LiHe₃⁸⁺ as a kite: a lower bound from the local energy of a combination of Slater functions

An electron moves around these fixed nuclei, with positions (x, y, z) in bohr:
  1: charge 3 at (0.79, 0, 0)
  2: charge 2 at (−1.37, 0, 0)
  3: charge 2 at (−0.65, 0.72, 0)
  4: charge 2 at (−0.65, −0.72, 0)
E is the ground-state energy. In atomic units, without the constant repulsion between the nuclei, H = −∇²/2 + V, where V is the sum over the nuclei of −(charge)/(distance from the nucleus). Write Δ for ∇².
A variational calculation with many Gaussians gives E ≈ −8.295 (computed). The task is to prove a lower bound without a basis set.

Terms that are alike share a coefficient, and are written as sums:
  Σ is over all the nuclei
  Σ_A is over nucleus 1
  Σ_C is over nuclei 3 and 4
  Σ_K is over the pairs (2, 3) and (2, 4), 1.0 apart
  Σ_L is over the pair (3, 4), 1.4 apart
  Σ_M is over the pairs (1, 3) and (1, 4), 1.6 apart
  Σ_N is over the pair (1, 2), 2.2 apart
  Σ_T is over the triple (2, 3, 4)
Inside a sum, a, b and d are the electron's distances from the first, second and third nucleus. So |∇a| = 1 and Δa = 2/a, and c = ∇a·∇b is the cosine of the angle between the directions to the two nuclei. Also r² = x² + y² + z².

For a positive function P, which may have cusps but no kink across a surface, the local energy of φ = P is
  W = Hφ/φ = V − ΔP/(2P).
For any state ψ, integration by parts gives ⟨ψ|H − W|ψ⟩ = ∫|∇ψ − ψ∇φ/φ|²/2 ≥ 0, so E ≥ inf W (Barta's inequality). If P is a linear combination of fixed functions, W ≥ a given bound is one linear constraint on the coefficients for each point, so the best bound comes from linear programs, and needs no integrals. Only a few constraints are active. Adding a multiple of f to P changes W at the rate ((V − W)f − Δf/2)/P. The sum of these rates, weighted by the active constraints' Lagrange multipliers, is the rate at which the best bound starts to change, so it gives the coefficient's sign. The exception is an f that outgrows P far away, as a negative coefficient would then make P negative. Limits are for ε → 0⁺. Where W diverges, the constraint is that its leading coefficient is not negative, and the rates are those of that coefficient. The rates use the printed coefficients. Multipliers and optimized values are only computed. The multipliers add up to 1, apart from those where W diverges, and negligible ones are left out. “Proved” means that P > 0 and W ≥ the bound were verified for all configurations by interval arithmetic on boxes, with 1/r as a coordinate far away, and with each pole bounded through its coefficient. Proved bounds are rounded down, and the gaps and their percentages come from the bounds and E as printed.

Far away, W tends to −k²/2 if P falls off as exp(−kr), so the bound can only approach E if k ≤ √(−2E) ≈ 4.07. Start with equal orbitals on all the nuclei, P = Σ(exp(−3.6a)). At a nucleus, W has a pole with coefficient 3.6/P minus the charge. For one nucleus of each kind:
  nucleus 1: P ≈ 1.006, coefficient 0.579
  nucleus 2: P ≈ 1.052, coefficient 1.422
  nucleus 3: P ≈ 1.034, coefficient 1.482
No pole is negative, and E ≥ −12 is proved, which leaves a gap of 3.7 to the computed E. W is lowest at (−0.6, 0, 0), 0.72 from nuclei 3 and 4, which is constraint (1).

Each new term comes from a scan of simple ones, with exponents and constants sized from the variational calculation. Every candidate in turn is added, with all the coefficients roughly optimized, and is set aside if that fails or makes them very large. One of the rest is picked by how close its bound comes to the computed E, with a penalty for a long formula. The other candidates shown are sampled afterwards, favouring those that gain, but leaving out any that beat it or nearly tie. Pairs of the candidates shown are tried too, though some may be skipped. A pair is kept only if it looks clearly better than those tried that include the term picked and have no tiny coefficient. The search also tries dropping a term that it added earlier. These tries are reported only when they are adopted.

Round 1. About 140 candidates are tried for a term βf, including these:
  f = Σ_N((b² − a²) exp(−6b)), Δf = Σ_N((12a²/b − 36b − 36a² + 24ac + 36b²) exp(−6b)).
  f = Σ_L(exp(−3.6a − 1.8b) + exp(−1.8a − 3.6b)), Δf = Σ_L((−7.2/a − 3.6/b + 3.24(5 + 4c)) exp(−3.6a − 1.8b) + (−3.6/a − 7.2/b + 3.24(5 + 4c)) exp(−1.8a − 3.6b)).
  f = Σ_N(exp(−1.8a − 1.8b)/(a + b)), Δf = Σ_N((−3.6/(a(a + b)) − 3.6/(b(a + b)) + 6.48(1 + c)/(a + b) − 2/(a(a + b)²) − 2/(b(a + b)²) + 7.2(1 + c)/(a + b)² + 4(1 + c)/(a + b)³) exp(−1.8a − 1.8b)).
  f = Σ_M(ab exp(−1.8a − 1.8b)), Δf = Σ_M((2a/b + 2b/a − 3.6a(2 + c) − 3.6b(2 + c) + 2c + 6.48ab(1 + c)) exp(−1.8a − 1.8b)). It outgrows P far away, so β ≥ 0.
  f = Σ_N(exp(−1.8a − 1.8b)), Δf = Σ_N((−3.6/a − 3.6/b + 6.48(1 + c)) exp(−1.8a − 1.8b)).
  f = Σ_M(exp(−3.6b)/(2 + a)), Δf = Σ_M((−7.2/(b(2 + a)) + 12.96/(2 + a) − 2/(a(2 + a)²) + 7.2c/(2 + a)² + 2/(2 + a)³) exp(−3.6b)).
With all the coefficients optimized again:
  f | rate at (1) | best β | bound
  Σ_N((b² − a²) exp(−6b)) | 1.7 | no gain (meaning under about 1% of what is left to gain)
  Σ_L(exp(−3.6a − 1.8b) + exp(−1.8a − 3.6b)) | 1.4 | 1.9 | −11.7
  Σ_N(exp(−1.8a − 1.8b)/(a + b)) | 0.27 | 61 | −10.0
  Σ_M(ab exp(−1.8a − 1.8b)) | 0.74 | 2.9 | −11.1
  Σ_N(exp(−1.8a − 1.8b)) | 0.50 | 24 | −9.8
  Σ_M(exp(−3.6b)/(2 + a)) | 0.073 | no gain
Keep Σ_N(exp(−1.8a − 1.8b)), so that P = Σ(exp(−3.6a)) + β Σ_N(exp(−1.8a − 1.8b)).
With β = 20, E ≥ −9.87 is proved, which leaves a gap of 1.6.
At the optimum, the active constraints are:
  (1) (−1, 0.5, 0), 0.41 from nucleus 3: multiplier 1
  (2) (0.79 + ε, 0, 0), on nucleus 1: the coefficient of 1/ε in W, multiplier 0.34

Round 2. About 140 candidates are tried for a term γf, including these:
  f = Σ_M(exp(−1.8a − 1.8b)/(a + b)), Δf = Σ_M((−3.6/(a(a + b)) − 3.6/(b(a + b)) + 6.48(1 + c)/(a + b) − 2/(a(a + b)²) − 2/(b(a + b)²) + 7.2(1 + c)/(a + b)² + 4(1 + c)/(a + b)³) exp(−1.8a − 1.8b)).
  f = Σ_N(exp(−1.8a − 3.6b)), Δf = Σ_N((−3.6/a − 7.2/b + 3.24(5 + 4c)) exp(−1.8a − 3.6b)).
  f = Σ_T(exp(−1.2a − 1.2b − 1.2d)).
With all the coefficients optimized again:
  f | rates at (1), (2) | weighted sum | best γ | bound
  Σ_M(exp(−1.8a − 1.8b)/(a + b)) | −0.056, −0.031 | −0.067 | −1.9 | −9.72
  Σ_N(exp(−1.8a − 3.6b)) | −0.0027, −0.00037 | −0.0028 | no gain
  Σ_T(exp(−1.2a − 1.2b − 1.2d)) | 0.34, −0.0034 | 0.34 | 4.3 | −9.07
Keep Σ_T(exp(−1.2a − 1.2b − 1.2d)), so that P = Σ(exp(−3.6a)) + β Σ_N(exp(−1.8a − 1.8b)) + γ Σ_T(exp(−1.2a − 1.2b − 1.2d)).
With γ = 4.3 and β = 18, E ≥ −9.08 is proved, which leaves a gap of 0.79.
At the optimum, the active constraints are:
  (1) (−0.26, 0.6, 0), 0.41 from nucleus 3: multiplier 0.7
  (2) (−1.2, 0.7, 0), 0.55 from nucleus 3: multiplier 0.3

Round 3. So far k = 3.6. Try other values in P = Σ(exp(−ka)) + β Σ_N(exp(−0.5ka − 0.5kb)) + γ Σ_T(exp(−ka/3 − kb/3 − kd/3)), with k/3 rounded up to two digits, optimizing the coefficients for each:
  k = 2.9: −12.57
  k = 3.2: −9.32
  k = 3.5: −9.02
  k = 3.6: −9.07
  k = 3.8: −9.36
  k = 4: −9.93
Keep k = 3.5, so that P = Σ(exp(−3.5a)) + β Σ_N(exp(−1.75a − 1.75b)) + γ Σ_T(exp(−1.2a − 1.2b − 1.2d)).
With γ = 4 and β = 15, E ≥ −9.03 is proved, which leaves a gap of 0.74.
At the optimum, the active constraints are:
  (1) (−0.28, 0.55, 0), 0.41 from nucleus 3: multiplier 0.79
  (2) (−1.2, 0.7, 0), 0.55 from nucleus 3: multiplier 0.21

Round 4. About 140 candidates are tried for a term δf, including these:
  f = x exp(−3.5√(1 + r²))/(1 + r²), Δf = (−17.5x/((1 + r²)√(1 + r²)) − 10x/(1 + r²)² + 12.25r²x/(1 + r²)² + 17.5r²x/((1 + r²)²√(1 + r²)) + 8r²x/(1 + r²)³) exp(−3.5√(1 + r²)).
  f = x exp(−3.5√(0.3 + r²))/(0.3 + r²), Δf = (−17.5x/((0.3 + r²)√(0.3 + r²)) − 10x/(0.3 + r²)² + 12.25r²x/(0.3 + r²)² + 17.5r²x/((0.3 + r²)²√(0.3 + r²)) + 8r²x/(0.3 + r²)³) exp(−3.5√(0.3 + r²)).
  f = Σ_C(a² exp(−6a)), Δf = Σ_C((6 − 36a + 36a²) exp(−6a)).
  f = Σ_M(exp(−1.75a − 1.75b)), Δf = Σ_M((−3.5/a − 3.5/b + 6.125(1 + c)) exp(−1.75a − 1.75b)).
  f = Σ_L(exp(−1.75a − 1.75b)/(a + b)), Δf = Σ_L((−3.5/(a(a + b)) − 3.5/(b(a + b)) + 6.125(1 + c)/(a + b) − 2/(a(a + b)²) − 2/(b(a + b)²) + 7(1 + c)/(a + b)² + 4(1 + c)/(a + b)³) exp(−1.75a − 1.75b)).
  f = Σ_L(ab exp(−1.75a − 1.75b)), Δf = Σ_L((2a/b + 2b/a − 3.5a(2 + c) − 3.5b(2 + c) + 2c + 6.125ab(1 + c)) exp(−1.75a − 1.75b)). It outgrows P far away, so δ ≥ 0.
With all the coefficients optimized again:
  f | rates at (1), (2) | weighted sum | best δ | bound
  x exp(−3.5√(1 + r²))/(1 + r²) | −0.027, 0.0035 | −0.021 | −5.9 | −8.95
  x exp(−3.5√(0.3 + r²))/(0.3 + r²) | −0.14, 0.024 | −0.11 | −0.35 | −9.00
  Σ_C(a² exp(−6a)) | 0.15, 0.10 | 0.14 | 2.3 | −8.85
  Σ_M(exp(−1.75a − 1.75b)) | 0.37, −0.053 | 0.28 | 1.2 | −8.83
  Σ_L(exp(−1.75a − 1.75b)/(a + b)) | 0.048, −0.041 | 0.029 | no gain
  Σ_L(ab exp(−1.75a − 1.75b)) | −0.0025, 0.081 | 0.015 | no gain
Keep Σ_M(exp(−1.75a − 1.75b)), so that P = Σ(exp(−3.5a)) + β Σ_N(exp(−1.75a − 1.75b)) + γ Σ_T(exp(−1.2a − 1.2b − 1.2d)) + δ Σ_M(exp(−1.75a − 1.75b)).
With δ = 1, γ = 7 and β = 7, E ≥ −8.84 is proved, which leaves a gap of 0.55.
At the optimum, the active constraints are:
  (1) (0.68, 0, 0.31), 0.33 from nucleus 1: multiplier 0.46
  (2) (−1.3, 0.8, 0), 0.65 from nucleus 3: multiplier 0.42
  (3) (−0.3, 0.5, 0.4), 0.58 from nucleus 3: multiplier 0.12

Round 5. About 130 candidates are tried for a term ηf, including these:
  f = Σ_L(exp(−1.75a − 1.75b)), Δf = Σ_L((−3.5/a − 3.5/b + 6.125(1 + c)) exp(−1.75a − 1.75b)).
  f = Σ_L(exp(−3.5b)/(0.5 + a) + exp(−3.5a)/(0.5 + b)), Δf = Σ_L((−7/(a(0.5 + b)) + 12.25/(0.5 + b) − 2/(b(0.5 + b)²) + 7c/(0.5 + b)² + 2/(0.5 + b)³) exp(−3.5a) + (−7/(b(0.5 + a)) + 12.25/(0.5 + a) − 2/(a(0.5 + a)²) + 7c/(0.5 + a)² + 2/(0.5 + a)³) exp(−3.5b)).
  f = Σ_K((b − a) exp(−3.5b)), Δf = Σ_K((−2/a + 2/b − 14 + 7a/b − 12.25a + 12.25b + 7c) exp(−3.5b)).
  f = Σ_M(b² exp(−3.5a)), Δf = Σ_M((6 − 7b²/a + 12.25b² − 14bc) exp(−3.5a)). It outgrows P far away, so η ≥ 0.
  f = Σ_A(a exp(−3.5a)), Δf = Σ_A((2/a − 14 + 12.25a) exp(−3.5a)). It outgrows P far away, so η ≥ 0.
  f = Σ_M(exp(−3.5a)/(2 + b)), Δf = Σ_M((−7/(a(2 + b)) + 12.25/(2 + b) − 2/(b(2 + b)²) + 7c/(2 + b)² + 2/(2 + b)³) exp(−3.5a)).
  f = Σ_K(b² exp(−3.5a)), Δf = Σ_K((6 − 7b²/a + 12.25b² − 14bc) exp(−3.5a)). It outgrows P far away, so η ≥ 0.
With all the coefficients optimized again:
  f | rates at (1), (2), (3) | weighted sum | best η | bound
  Σ_L(exp(−1.75a − 1.75b)) | −0.055, −0.0061, 0.084 | −0.018 | no gain
  Σ_L(exp(−3.5b)/(0.5 + a) + exp(−3.5a)/(0.5 + b)) | −0.073, −0.13, −0.074 | −0.097 | −0.74 | −8.77
  Σ_K((b − a) exp(−3.5b)) | 0.075, 0.82, 0.19 | 0.40 | 0.35 | −8.70
  Σ_M(b² exp(−3.5a)) | −3.0, −0.0059, −0.34 | −1.4 | no gain
  Σ_A(a exp(−3.5a)) | 0.41, −0.0058, −0.044 | 0.18 | 0.051 | −8.82
  Σ_M(exp(−3.5a)/(2 + b)) | 0.30, −0.0031, −0.052 | 0.13 | 0.58 | −8.79
  Σ_K(b² exp(−3.5a)) | −0.036, 0.18, −0.12 | 0.045 | no gain
Keep Σ_K((b − a) exp(−3.5b)), so that P = Σ(exp(−3.5a)) + β Σ_N(exp(−1.75a − 1.75b)) + γ Σ_T(exp(−1.2a − 1.2b − 1.2d)) + δ Σ_M(exp(−1.75a − 1.75b)) + η Σ_K((b − a) exp(−3.5b)).
With η = 0.35, δ = 1.4, γ = 3.7 and β = 4, E ≥ −8.71 is proved, which leaves a gap of 0.42.

So far, P = Σ(exp(−3.5a)) + 4 Σ_N(exp(−1.75a − 1.75b)) + 3.7 Σ_T(exp(−1.2a − 1.2b − 1.2d)) + 1.4 Σ_M(exp(−1.75a − 1.75b)) + 0.35 Σ_K((b − a) exp(−3.5b))
gives E ≥ −8.71. The gap is 5.0% of the binding energy, −E.

The search went further. Those steps are left out, as each gained little or was not proved, but they did lead to a better bound. The best one proved is E ≥ −8.67, which leaves a gap of 0.38, and comes from
  P = Σ(exp(−3.5a)) + 4 Σ_N(exp(−1.75a − 1.75b)) + 3 Σ_T(exp(−1.2a − 1.2b − 1.2d)) + 1.1 Σ_M(exp(−1.75a − 1.75b)) + 0.36 Σ_K((b − a) exp(−3.5b)) − 1.3 Σ_N(exp(−3.5b)/(0.5 + a)).